Lehmann's bounds on three ¹Σ⁺ levels of LiHe₂H⁶⁺ (line with spacings R, 2R and R, R = 1.25 bohr)

Two electrons move in the continuum around fixed nuclei: Li, He(1), He(2) and H lie on a line in that order, with spacings R, 2R and R, where R = 1.25. In atomic units Ĥ = h₁ + h₂ + 1/r₁₂, with h = −∇²/2 − 3/r_Li − 2/r_He(1) − 2/r_He(2) − 1/r_H. Energies omit the nuclear repulsion, 2/1.25 + 6/1.25 + 4/2.5 + 2/3.75 + 6/3.75 + 3/5 ≈ 10.733. The point group is C∞v, of whose rotations about the z axis only multiples of 45° are used to sort the states. In the sector ¹Σ⁺ (totally symmetric), the levels are E₀ ≤ E₁ ≤ …, with each multiplet counted once. Enclose the lowest few together.

Energy bounds are rounded outwards (lower ones and ρ down, upper ones up), and certified gaps are rounded up. Heights above E₀ and their percentages come from the printed bounds.

The states of h below −1.78 are counted by the eigenvalues above 1 of its Birman–Schwinger kernel. Expanding that in 1540 Sturmians, with a bound on the rest, shows that eigenvalue number 19 is at most 0.982, so there are only 18: 8×σ + 4×π + δ. Gaussian orbitals |i⟩ approximate those, and 4×σ + 2×π more allow for correlation. Bounds on their residuals prove h ≥ Σ eᵢ|i⟩⟨i| − 1.78(1 − P), where P projects on all 26. These are the main ones used below, with their radius about the centre of charge, their mean inverse distance from each kind of centre (which shows where they sit) and their e:

orbital | √⟨r²⟩ | ⟨1/r_Li⟩ | ⟨1/r_He(1)⟩ | ⟨1/r_He(2)⟩ | ⟨1/r_H⟩ | e
1σ | 1.84 | 2.82 | 0.96 | 0.28 | 0.21 | −6.943
2σ | 1.17 | 1.09 | 2.06 | 0.40 | 0.26 | −5.056
3σ | 2.06 | 0.28 | 0.42 | 2.01 | 0.82 | −4.396
4σ | 2.1 | 0.49 | 0.69 | 0.63 | 0.59 | −2.948
5σ | 2.6 | 0.74 | 0.54 | 0.36 | 0.36 | −2.691

Without repulsion a configuration has its bare energy, the sum of its e. A state with an electron outside P is only known to lie above −6.943 − 1.78 = −8.723, a ceiling on every bound from these orbitals. Bazley's projection restores part of the repulsion: by Cauchy–Schwarz, 1/r₁₂ is at least the operator that is (Q r₁₂ Q)⁻¹ on a set Q of configurations and 0 elsewhere, so that replacement lowers every level.

Alone in Q, a configuration is lifted by 1/⟨r₁₂⟩, which is less than its true ⟨1/r₁₂⟩, while the others stay at their bare energies. The lowest few are:

sector | configuration | bare | ⟨r₁₂⟩ | bare + 1/⟨r₁₂⟩ | ⟨1/r₁₂⟩
¹Σ⁺ | (1σ)² | −6.943 − 6.943 = −13.886 | 0.7897 | −12.62 | 1.75
¹Σ⁺ | 1σ 2σ | −6.943 − 5.056 = −11.999 | 1.226 | −11.18 | 1.16
¹Σ⁺ | 1σ 3σ | −6.943 − 4.396 = −11.339 | 3.679 | −11.07 | 0.293
¹Σ⁺ | (2σ)² | −5.056 − 5.056 = −10.112 | 1.118 | −9.22 | 1.27
¹Σ⁺ | 1σ 4σ | −6.943 − 2.948 = −9.891 | 2.776 | −9.53 | 0.529
¹Σ⁺ | 1σ 5σ | −6.943 − 2.691 = −9.634 | 2.215 | −9.18 | 0.680
¹Σ⁺ | 2σ 3σ | −5.056 − 4.396 = −9.452 | 2.753 | −9.09 | 0.423

That projection supplies a ρ ≤ Eₙ. Take the lowest n Ritz functions ψ of K correlated Gaussians, with upper bounds λ and residuals r = (Ĥ − λ)ψ. If their matrix of (Ĥ − x)(Ĥ − ρ) has k negative eigenvalues, then at least k levels lie between x and ρ, so Eₙ₋ₖ > x. That is Lehmann's bound. Even with half its kinetic energy, h is certified to stay above −14.1. So with T the electrons' kinetic energy and any s > 0, Ĥ + c ≥ (T + s)/2 for c = 28.2 + s/2. Dividing the product by Ĥ + c gives a weighted bound, in which (ρ + c)μ takes the place of ‖r‖² when x is near λ, for a certified μ ≥ 2⟨r|(T + s)⁻¹|r⟩. For comparison, "one by one" estimates the gap from applying that to single functions from the top down, each taking as its ρ the better of the result for the level above and Bazley's bound on it.

¹Σ⁺ has 12·13/2 (σ⊗σ) + 6·7/2 (π⊗π) + 1·2/2 (δ⊗δ) = 100 configurations. With Q made from the lowest orbitals:

orbitals | size of Q | E₀ ≥ | E₁ ≥ | E₂ ≥ | E₃ ≥
1 | 1 | −12.620 | −11.999 | −11.339 | −10.112
2 | 3 | −12.583 | −11.339 | −11.099 | −9.891
3 | 6 | −12.582 | −11.135 | −11.013 | −9.891
5 | 7 | −12.577 | −11.135 | −11.013 | −9.891
7 | 16 | −12.553 | −11.129 | −10.987 | −9.508
11 | 31 | −12.542 | −11.122 | −10.980 | −9.494
18 | 47 | −12.538 | −11.120 | −10.972 | −9.486
22 | 71 | −12.473 | −11.111 | −10.956 | −9.483
26 | 100 | −12.444 | −11.101 | −10.917 | −9.471

Take n = 3, ρ = −9.471, s = 10 and c = 33.2. In brackets is each Ritz value's gap to its weighted lower bound, with both rounded outwards:

K | λ₀ | λ₁ | λ₂ | seconds
12 | −12.253 (1.601) | −10.926 (2.584) | −10.704 (2.618) | 0.3
24 | −12.307 (0.458) | −11.039 (0.989) | −10.780 (1.124) | 0.6
48 | −12.323 (0.083) | −11.073 (0.195) | −10.815 (0.268) | 1.7
96 | −12.327 (0.013) | −11.079 (0.030) | −10.822 (0.039) | 5.3
192 | −12.3276 (0.0011) | −11.0807 (0.0030) | −10.8229 (0.0038) | 16
384 | −12.327702 (0.000090) | −11.08083 (0.00031) | −10.82308 (0.00034) | 68

At K = 384, the certified gaps compare with the estimates from the matrix's diagonal alone:

level | ‖r‖²/(ρ − λ) | unweighted gap | μ(ρ + c)/(ρ − λ) | weighted gap | one by one
E₀ | 0.514/2.856702 ≈ 0.18 | 0.19 | 1.07×10⁻⁵·23.729/2.856702 ≈ 8.9×10⁻⁵ | 0.000090 | 0.00019
E₁ | 0.521/1.60983 ≈ 0.32 | 0.33 | 2.02×10⁻⁵·23.729/1.60983 ≈ 0.00030 | 0.00031 | 0.0018
E₂ | 0.554/1.35208 ≈ 0.41 | 0.41 | 1.93×10⁻⁵·23.729/1.35208 ≈ 0.00034 | 0.00034 | 0.00034

level | leading configurations (uncertified) | best enclosure | height above E₀
E₀ | (1σ)² 92%, 1σ 2σ 6% | [−12.327792, −12.327702] | —
E₁ | 1σ 3σ 86%, 1σ 2σ 12% | [−11.08114, −11.08083] | [1.246562, 1.246962] (±0.016%)
E₂ | 1σ 2σ 77%, 1σ 3σ 13% | [−10.82342, −10.82308] | [1.504282, 1.504712] (±0.014%)